Six-state clock model on the Shastry–Sutherland lattice, with J₁, J₂, J₃ and J₄

The infinite Shastry–Sutherland lattice has sites (1,−2), (−2,−1), (2,1), (−1,2), repeated with periods (6,0) and (0,6), with metric R² = x² + y². Each site has an angle φ that is a multiple of 60°, and H = Σ 2J cos(φᵢ − φⱼ), counting each pair once, with couplings labelled by symmetry class.

class | R² | example | pairs per site
1 | 8 | (4,−1) to (2,1) | 1/2
2 | 10 | (2,1) to (−1,2) | 2
3 | 20 | (−2,−1) to (2,1) | 1
4 | 32 | (1,−2) to (5,2) | 1/2

Bound the ground-state energy per site, E₀, for (J₁, J₂, J₃, J₄) = (−10, 5, 8, 8) and (3, 1, 1, 3).

With spatial averages C = ⟨2cos(φᵢ − φⱼ)⟩, the energy per site is E = (1/2)J₁C₁ + 2J₂C₂ + J₃C₃ + (1/2)J₄C₄. An inequality that holds in every state of a small cluster can be averaged over all the cluster's symmetry images. That makes it a linear constraint on these moments in any configuration, periodic or not. Below, a, b, c, … are the values on a cluster's sites, in order, and brackets give the classes of their pairs. Each step adds a constraint that the last optimum violates, and minimizes E again. The steps were picked from a wider search, with the final certificate known.

For (−10, 5, 8, 8), E = −5C₁ + 10C₂ + 8C₃ + 4C₄. Term by term, E ≥ −54 at the moments (C₁, C₂, C₃, C₄) = (2, −2, −2, −2).
On the right triangle a (1,−2), b (2,1), c (−1,2) [ab, bc in class 2; ac in 3], with [ab] for 2cos(a − b), [ab] + 2[ac] + [bc] ≥ −4 in all 6³ states, so L₁ = 2 + C₂ + C₃ ≥ 0. It was −2 at the last optimum; now linear programming gives E ≥ −38 at (2, −2, 0, −2).
On the triangle a (1,−2), b (2,1), c (5,2) [ab, bc in 2; ac in 4], [ab] + 2[ac] + [bc] ≥ −4 in all 6³ states, so L₂ = 2 + C₂ + C₄ ≥ 0. It was −2; now E ≥ −34 at (2, 0, −2, −2).
On a (1,−2), b (−1,2), c (5,2), d (1,4) [bd in 1; ab, cd in 3; ac in 4], [ab] + 2[ac] − 2[bd] + [cd] ≥ −8 in all 6⁴ states, so L₃ = 4 − C₁ + C₃ + C₄ ≥ 0. It was −2; now E ≥ −32 at (2, −1, −1, −1).
On the square a (1,−2), b (−2,−1), c (2,1), d (−1,2) [ab, ac, bd, cd in 2; ad, bc in 3], [ab] + [ac] + [ad] + [bc] + [bd] + [cd] ≥ −4 in all 6⁴ states, so L₄ = 2 + 2C₂ + C₃ ≥ 0. It was −1; now E ≥ −82/3 at (2, −2/3, −2/3, −4/3).
On a (1,−2), b (2,1), c (−1,2), d (5,2), e (1,4), add these lines, whose means follow the arrows:
  −7[ce] → −7C₁
  2([ab] + [bd]) + [bc] + [be] → 6C₂
  4([ac] + [de]) → 8C₃
  4[ad] → 4C₄
Over 6⁵ states the least sum is −26, so L₅ = 26 − 7C₁ + 6C₂ + 8C₃ + 4C₄ ≥ 0. It was −8/3; now E ≥ −178/7 at (2, −6/7, −2/7, −8/7).
On the sites of L₅, add:
  −3[ce] → −3C₁
  4([ab] + [bd]) + [bc] + [be] → 10C₂
  2([ac] + [de]) → 4C₃
  4[ad] → 4C₄
Over 6⁵ states the least sum is −18, so L₆ = 18 − 3C₁ + 10C₂ + 4C₃ + 4C₄ ≥ 0. It was −16/7, but (6/7, −2/7, −10/7, −12/7) still reaches −178/7.
On the sites of L₅, add:
  −7[ce] → −7C₁
  3([ab] + [bd]) + [bc] + [be] → 8C₂
  6([ac] + [de]) → 12C₃
  6[ad] → 6C₄
Over 6⁵ states the least sum is −34, so L₇ = 34 − 7C₁ + 8C₂ + 12C₃ + 6C₄ ≥ 0. It was −12/7; now E ≥ −578/23 at (30/23, −10/23, −26/23, −30/23).
The certificate is E + 578/23 = (32/23)L₄ + (9/23)L₅ + (8/23)L₆ + (4/23)L₇, in which no term is negative. From above, a search of periodic cells suggests φ = 240° at (−1,−16), (7,−14), (−2,−13), (−4,−5), (11,−4), (13,−2), (2,1), (5,2), (7,4), (10,5), (−1,8), (1,10), (−7,14), (4,17); φ = 60° at (4,−19), (−5,−14), (10,−13), (8,−5), (−1,−4), (1,−2), (−10,1), (−7,2), (−5,4), (−2,5), (11,8), (13,10), (5,14), (−1,20); φ = 300° at (1,−14), (−4,−11), (−7,−10), (11,−10), (−5,−8), (13,−8), (4,−7), (2,−5), (5,−4), (10,−1), (−1,2), (−8,5), (8,7), (−7,8), (−5,16), (2,19); φ = 120° at (2,−17), (8,−11), (−1,−10), (5,−10), (1,−8), (7,−8), (−8,−7), (−10,−5), (−7,−4), (−2,−1), (11,2), (4,5), (−4,7), (5,8), (7,16), (1,22); φ = 180° at (5,−16), (−8,−13), (−10,−11), (−2,−7), (−5,−2), (4,−1), (−4,1), (13,4), (2,7), (7,10), (−8,11), (10,11), (−10,13), (8,13), (−1,14), (1,16), (−2,17), (−4,19); otherwise φ = 0°, with periods (24,0), (12,36) (96-site cell). Per cell 2cos(φᵢ − φⱼ) sums to 70 over 48, −58 over 192, −90 over 96 and −64 over 48 pairs, and the moments are (35/24, −29/96, −15/16, −4/3), so −578/23 ≤ E₀ ≤ −1111/48. The gap, (32/23)·(11/24) + (9/23)·(55/48) + (8/23)·(73/48) + (4/23)·(17/8) = 2191/1104, comes from L₄ = 11/24, L₅ = 55/48, L₆ = 73/48 and L₇ = 17/8. The search did not close it.
Relative to the ordering energy (a uniformly random configuration’s energy minus this one’s), 1111/48, the gap went 133%, 64%, 47%, 38%, 18%, 9.9%, 9.9%, 8.6%, and dropping one constraint widens it to 12% (L₄), 11% (L₅), 9.9% (L₆) or 9.9% (L₇). The simpler choice of φ = 120° at (1,−2), (−2,−1), (11,2), (−5,4); φ = 300° at (4,−7), (10,−1), (2,1), (−1,8), (1,10); φ = 180° at (1,−8), (−8,−1), (−10,1), (−2,5), (−4,7); φ = 0° at (−2,−7), (−4,−5), (5,−4), (4,−1), (−1,2); φ = 240° at (2,−5), (−5,−2), (8,1), (5,2), (7,4), (5,8); otherwise φ = 60°, with periods (12,12), (12,−12) (32-site cell) has moments (23/16, −17/64, −31/32, −11/8), so the certificate's nonzero terms are L₄ = 1/2, L₅ = 35/32, L₆ = 53/32 and L₇ = 31/16, and it lies (32/23)·(1/2) + (9/23)·(35/32) + (8/23)·(53/32) + (4/23)·(31/16) = 1499/736 above the lower bound.

For (3, 1, 1, 3), E = (3/2)C₁ + 2C₂ + C₃ + (3/2)C₄. With L₁ to L₇, E ≥ −8 at (−2, 0, −2, −2).
The certificate is E + 8 = L₄ + (3/2)(2 + C₁) + (3/2)(2 + C₄). Take φ = 240° where x ≡ 1 mod 6; φ = 180° for 4; φ = 60° for 5; otherwise φ = 0° (4-site cell). Per cell 2cos(φᵢ − φⱼ) sums to −4 over 2, 0 over 8, −8 over 4 and −4 over 2 pairs, which matches the optimum, so E₀ = −8.
For general couplings the multipliers are 2J₂ − 2J₃ on L₂, J₃ on L₄, J₁/2 on (2 + C₁) and (4J₃ + J₄ − 4J₂)/2 on (2 + C₄). Varying J₃ alone, the proof holds for 1/4 ≤ J₃ ≤ 1.

The searches whose results were kept took 2 s.